Temple and Schur bounds for Fe₃ as a sulfide-bridged triangle

Sites 1, 3 are Fe²⁺ (s = 2); site 2 is Fe³⁺ (s = 5/2). H = Σ J Sᵢ·Sⱼ over 3 bonds (model values, cm⁻¹):
J = 130 on 2–3
J = 100 on 1–2
J = 40 on 1–3
Bound E(S), the lowest energy of total spin S, and find the ground state's spin.

Bounds are rounded outwards (lower ones down, upper ones up), and the squared elements w and the terms of Schur's sum are rounded up. Errors and differences come from the printed numbers.

With S(…) summing spins, H is H₀ = 40 S₁·S₃ + 100 S(1,3)·S₂ plus V = 30 S₂·S₃. If S(1,3) has spin a, H₀ has Kambe's levels ε = −30 a(a+1) + 50 S(S+1) − 677.5. Also 30 S₂·S₃ ≥ −30×2×(5/2 + 1) = −210.

By Weyl, a sector's nth level is at least its nth ε − 210; ρ is this bound for n = 2. Its first Kambe state has ⟨H⟩ = η ≥ E, where each bond of V adds J × projection factors × the dot product of the groups it joins. V's squared elements w to other states follow from 6j symbols, and only nonzero ones are listed. Temple gives E ≥ η − Σw/(ρ − η) if η < ρ. The Schur complement gives E ≥ L if L < ρ and Σ w/(ε − 210 − L) ≤ η − L.

S = 3/2, 4 multiplets: a = 4 at ε = −1090, 3 at −850, 2 at −670, 1 at −550.
  η = −1090 + 30×(1/2)×(−25/2) = −1277.5, and ρ = −1060.
  To a = 3 at −850: w = 30²×135/112 < 1085
  Temple: E ≥ −1277.5 − 1085/217.5 ≥ −1282.49.
  Schur: L = −1282.38 works, as 1085/222.38 ≤ 4.88 ≤ 4.88.

S = 1/2, 2 multiplets: a = 3 at ε = −1000, 2 at −820.
  η = −1000 + 30×(1/2)×(−10) = −1150, and ρ = −1030.
  To a = 2 at −820: w = 30²×1 = 900
  Temple: E ≥ −1150 − 900/120 ≥ −1157.50.
  Schur: L = −1157.09 works, as 900/127.09 ≤ 7.082 ≤ 7.09.

Diagonalization certifies −1281.1485 ≤ E(3/2) ≤ −1281.1484. Errors from that upper end, relative to η − E ≈ −1277.5 + 1281.1484 = 3.6484, with Schur and Ritz keeping the lowest Kambe states exactly:
  Weyl: ≥ −1300 (517%)
  Temple: ≥ −1282.49 (37%)
  1 state: ≥ −1282.38 (34%), ≤ −1277.5 (100%)
  2 states: ≥ −1281.172 (0.65%), ≤ −1281.073 (2.1%)
  3 states: ≥ −1281.1489 (0.014%), ≤ −1281.1474 (0.027%)
Second-order perturbation theory, −1277.5 − 1085/240 ≈ −1282.02, is too low by 24% of η − E.

For other spins Weyl gives E(5/2) ≥ −1050 from a = 4, E(7/2) ≥ −700 from a = 4, E(9/2) ≥ −250 from a = 4, and no less for the rest. So S = 3/2 is lowest, by between −1157.09 + 1281.1484 = 124.0584 and −1150 + 1281.1485 = 131.1485 cm⁻¹.